Proving the ground-state spin of a six-site cluster with seven bonds as the repulsion varies

The six sites have one orbital each, and the seven bonds are 1–2, 3–4, 5–6, 1–3, 1–4, 1–5 and 1–6. The Hamiltonian is H = −t Σ hᵢⱼ + U Σ nᵢ↑nᵢ↓ + V Σ (nᵢ − 1)(nⱼ − 1), where hᵢⱼ = Σσ (c†ᵢσ cⱼσ + h.c.) hops along a bond. Here t = 1 and V = 1.5 on the bonds, so energies are in units of t.

E(S) is the finite model's lowest energy with eight electrons and total spin S. Which spin is lowest at each point of 6 ≤ U ≤ 24?

Lower bounds are rounded down, intervals where the spin is proved are rounded inwards, and those that contain a crossing outwards. Percentages come from the printed intervals.

The one-electron levels are −2.709, −1, −0.194, 1 (twice) and 1.903, so eight free electrons leave an open shell, with two in the two orbitals at 1. Values on a grid prove nothing in between, but each E is a minimum of functions linear in U, and so is concave. It therefore lies above the chord through any two lower bounds, between their points, and below the straight line ⟨H(U)⟩ of any one trial state, whose slope is that state's number of doubly occupied sites. The lower bounds below come from verified Cholesky factorizations (the numbers of multiplets are 105 for S = 0 and 105 for S = 1; 0.3 s in all), and the lines from the lowest state at each point, rounded upwards.

U | E(0) ≥ | line above E(0) | E(1) ≥ | line above E(1) | other spins ≥
6 | 7.2654 | −6.6245 + 2.3151U | 7.2885 | −6.621 + 2.3183U | 8.7776
7 | 9.5418 | −6.1436 + 2.2408U | 9.5662 | −6.1157 + 2.2403U | 10.7776
8 | 11.7529 | −5.7206 + 2.1842U | 11.7752 | −5.6694 + 2.1806U | 12.7776
9 | 13.9151 | −5.3666 + 2.1425U | 13.9327 | −5.2978 + 2.1368U | 14.7776
10 | 16.0415 | −5.0771 + 2.1119U | 16.0527 | −4.9975 + 2.1051U | 16.7776
11 | 18.1415 | −4.8416 + 2.0894U | 18.1456 | −4.7571 + 2.0821U | 18.7776
12 | 20.2221 | −4.6494 + 2.0727U | 20.2189 | −4.5644 + 2.0653U | 20.7776
14 | 24.3430 | −4.3598 + 2.0503U | 24.3255 | −4.2818 + 2.0434U | 24.7776
16 | 28.4287 | −4.1557 + 2.0366U | 28.3983 | −4.0898 + 2.0306U | 28.7776
24 | 44.6117 | −3.7307 + 2.0143U | 44.5446 | −3.7161 + 2.0109U | 44.7776

The lines above E(1) from U = 16 and 24 meet at U ≈ 18.969543, at a height of 34.4298. The nearest rival chord, under E(0), is at 34.4357 there and clears both ends too, so S = 1 on that whole interval. Between U = 11 and 12, the chord under E(1) minus the line −4.8416 + 2.0894U above E(0) goes from 0.0038 to −0.0123, which gives S = 0 from 11 up to 11.23. Between U = 14 and 12, the chord under E(0) minus the line −4.2818 + 2.0434U above E(1) goes from 0.0172 to −0.0169, which gives S = 1 from 14 down to 13.00. The points were chosen one at a time, each near the middle of a long stretch that was still open. Using every interval's chords and the lines from its two ends, they decide this much:

point added | proved | share of the range left open
6 and 24 | S = 0 on (6, 6.09); S = 1 on (22.97, 24) | 94%
16 | S = 0 on (6, 6.1); S = 1 on (15.67, 24) | 53%
12 | S = 0 on (6, 6.13); S = 1 on (11.97, 12.21) and (14.63, 24) | 46%
8 | S = 0 on (6, 6.31) and (7.63, 8.3); S = 1 on (11.95, 12.21) and (14.63, 24) | 41%
10 | S = 0 on (6, 6.31), (7.63, 8.48) and (9.6, 10.37); S = 1 on (11.89, 12.21) and (14.63, 24) | 35%
14 | S = 0 on (6, 6.31), (7.63, 8.48) and (9.6, 10.37); S = 1 on (11.89, 12.59) and (13, 24) | 24%
11 | S = 0 on (6, 6.31), (7.63, 8.48) and (9.6, 11.23); S = 1 on (11.82, 12.59) and (13, 24) | 19%
7 | S = 0 on (6, 8.48) and (9.6, 11.23); S = 1 on (11.82, 12.59) and (13, 24) | 12%
9 | S = 0 on (6, 11.23); S = 1 on (11.82, 12.59) and (13, 24) | 5.6%

The singlet and the triplet cross somewhere in 11.23 ≤ U ≤ 11.82. At U = 12 their lines' slopes are 2.0727 and 2.0653, so raising U favours the triplet.